The order of the low levels of BeH₆⁸⁺ (centred octahedron, R = 2.5 bohr)

Two electrons move in the continuum around fixed nuclei: Be and H(2) are the poles of a regular octahedron and H(3), H(4), H(5) and H(6) go round its equator, all at a distance R from H(1) at its centre, where R = 2.5. In atomic units Ĥ = h₁ + h₂ + 1/r₁₂, with h = −∇²/2 − 1/r_H(1) − 4/r_Be − 1/r_H(2) − 1/r_H(3) − 1/r_H(4) − 1/r_H(5) − 1/r_H(6). Energies omit the nuclear repulsion, 5·1/2.5 + 4/2.5 + 8·1/3.5355 + 4·4/3.5355 + 2·1/5 + 4/5 ≈ 11.588. The point group is C4v, with H(1) at (0, 0, −0.75), Be at (0, 0, 1.75), H(2) at (0, 0, −3.25) and H(3) at (2.50, 0, −0.75) and the others placed by symmetry. Levels are numbered 1¹A₁, 2¹A₁, … in each sector. How much of their order can be proved?

Bounds are rounded outwards (lower ones down, upper ones up). Gaps come from the printed numbers.

The states of h below −2.17 are counted by the eigenvalues above 1 of its Birman–Schwinger kernel. Expanding that in 2695 Sturmians, with a bound on the rest, shows that eigenvalue number 23 is at most 0.995, so there are only 22: 8×a₁ + 5×e + 2×b₁ + 2×b₂. Gaussian orbitals |i⟩ approximate those, and 4×a₁ + 2×e more allow for correlation. Bounds on their residuals prove h ≥ Σ eᵢ|i⟩⟨i| − 2.17(1 − P), where P projects on all 30. These are the main ones used below, with their radius about the centre of charge, their mean inverse distance from each kind of centre (which shows where they sit) and their e:

orbital | √⟨r²⟩ | ⟨1/r_H(1)⟩ | ⟨1/r_Be⟩ | ⟨1/r_H(2)⟩ | ⟨1/r_H(3)⟩ | e
1a₁ | 1.79 | 0.40 | 4.00 | 0.20 | 0.28 | −9.736
2a₁ | 1.35 | 0.88 | 0.72 | 0.29 | 0.37 | −4.284
1e | 2.02 | 0.42 | 0.94 | 0.21 | 0.31 | −3.760
3a₁ | 1.75 | 0.91 | 0.68 | 0.37 | 0.37 | −3.600
4a₁ | 2.7 | 0.32 | 1.03 | 0.18 | 0.25 | −3.478
2e | 2.3 | 0.52 | 0.45 | 0.30 | 0.44 | −3.213
5a₁ | 2.6 | 0.64 | 0.37 | 0.29 | 0.45 | −2.990
1b₁ | 2.6 | 0.43 | 0.33 | 0.28 | 0.50 | −2.974

Without repulsion a configuration has its bare energy, the sum of its e. A state with an electron outside P is only known to lie above −9.736 − 2.17 = −11.906, a ceiling on every bound from these orbitals. Bazley's projection restores part of the repulsion: by Cauchy–Schwarz, 1/r₁₂ is at least the operator that is (Q r₁₂ Q)⁻¹ on a set Q of configurations and 0 elsewhere, so that replacement lowers every level. Here Q holds all 900 products, and the true Ĥ in the same space gives upper bounds (83 s). Each gap is relative to the level's distance below the one-electron ion at −9.733.

level | leading configuration (uncertified) | its bare energy | lower | upper | gap
1¹A₁ | (1a₁)² 98% | −9.736 − 9.736 = −19.472 | −17.361 | −17.107 | 3.4%
1³A₁ | 1a₁ 2a₁ 90% | −9.736 − 4.284 = −14.020 | −13.464 | −13.456 | 0.21%
2¹A₁ | 1a₁ 2a₁ 86% | −9.736 − 4.284 = −14.020 | −13.444 | −13.430 | 0.38%
1³E | 1a₁ 1e 68% | −9.736 − 3.760 = −13.496 | −12.801 | −12.787 | 0.46%
1¹E | 1a₁ 1e 58% | −9.736 − 3.760 = −13.496 | −12.783 | −12.764 | 0.63%
2³A₁ | 1a₁ 3a₁ 82% | −9.736 − 3.600 = −13.336 | −12.776 | −12.759 | 0.56%
3¹A₁ | 1a₁ 3a₁ 71% | −9.736 − 3.600 = −13.336 | −12.721 | −12.684 | 1.3%
3³A₁ | 1a₁ 4a₁ 54% | −9.736 − 3.478 = −13.214 | −12.485 | −12.458 | 0.99%
2³E | 1a₁ 2e 65% | −9.736 − 3.213 = −12.949 | −12.471 | −12.440 | 1.1%
4¹A₁ | 1a₁ 5a₁ 72% | −9.736 − 2.990 = −12.726 | −12.458 | −12.429 | 1.1%
2¹E | 1a₁ 2e 53% | −9.736 − 3.213 = −12.949 | −12.434 | −12.383 | 1.9%
1¹B₁ | 1a₁ 1b₁ 98% | −9.736 − 2.974 = −12.710 | −12.398 | −12.381 | 0.64%
1³B₁ | 1a₁ 1b₁ 98% | −9.736 − 2.974 = −12.710 | −12.398 | −12.381 | 0.64%
4³A₁ | 1a₁ 5a₁ 46% | −9.736 − 2.990 = −12.726 | −12.346 | −12.317 | 1.1%

The same calculation puts every other level at −12.303 or above, so exactly 5·1 + 2·2 + 5·3 + 2·6 = 36 states lie lower, counting each level's spin and spatial degeneracy. The proved order is 1¹A₁ < 1³A₁ < 2¹A₁ < 1³E < {1¹E, 2³A₁} < 3¹A₁ < {3³A₁, 2³E, 4¹A₁, 2¹E, 1¹B₁, 1³B₁} < 4³A₁, with chains of overlapping enclosures in braces. Within braces, 3³A₁ and 2³E lie below 2¹E, 1¹B₁ and 1³B₁; 4¹A₁ lies below 1¹B₁ and 1³B₁.

Separate Temple–Lehmann bounds with correlated Gaussians narrow 1¹A₁ to [−17.12323660, −17.12322675], 1³A₁ to [−13.45863, −13.45680], 2¹A₁ to [−13.4375, −13.4319] and 1³E to [−12.79547, −12.78923].

Where one configuration makes up at least half of both a triplet and a singlet of the same symmetry, the best of these enclosures test Hund's rule. The means are those of the pure configuration in each spin:

configuration | levels | ⟨r₁₂⟩ | ⟨1/r₁₂⟩ | singlet − triplet | lower level
1a₁ 2a₁ | 1³A₁, 2¹A₁ | 1.91, 1.88 | 0.642, 0.719 | [0.01930, 0.02673] | triplet
1a₁ 1e | 1³E, 1¹E | 1.46, 1.40 | 0.855, 0.976 | [0.00623, 0.03147] | triplet
1a₁ 3a₁ | 2³A₁, 3¹A₁ | 2.40, 2.38 | 0.578, 0.669 | [0.038, 0.092] | triplet
1a₁ 2e | 2³E, 2¹E | 2.91, 2.90 | 0.431, 0.460 | [0.006, 0.088] | triplet
1a₁ 1b₁ | 1³B₁, 1¹B₁ | 3.27, 3.27 | 0.331, 0.331 | [−0.017, 0.017] | undecided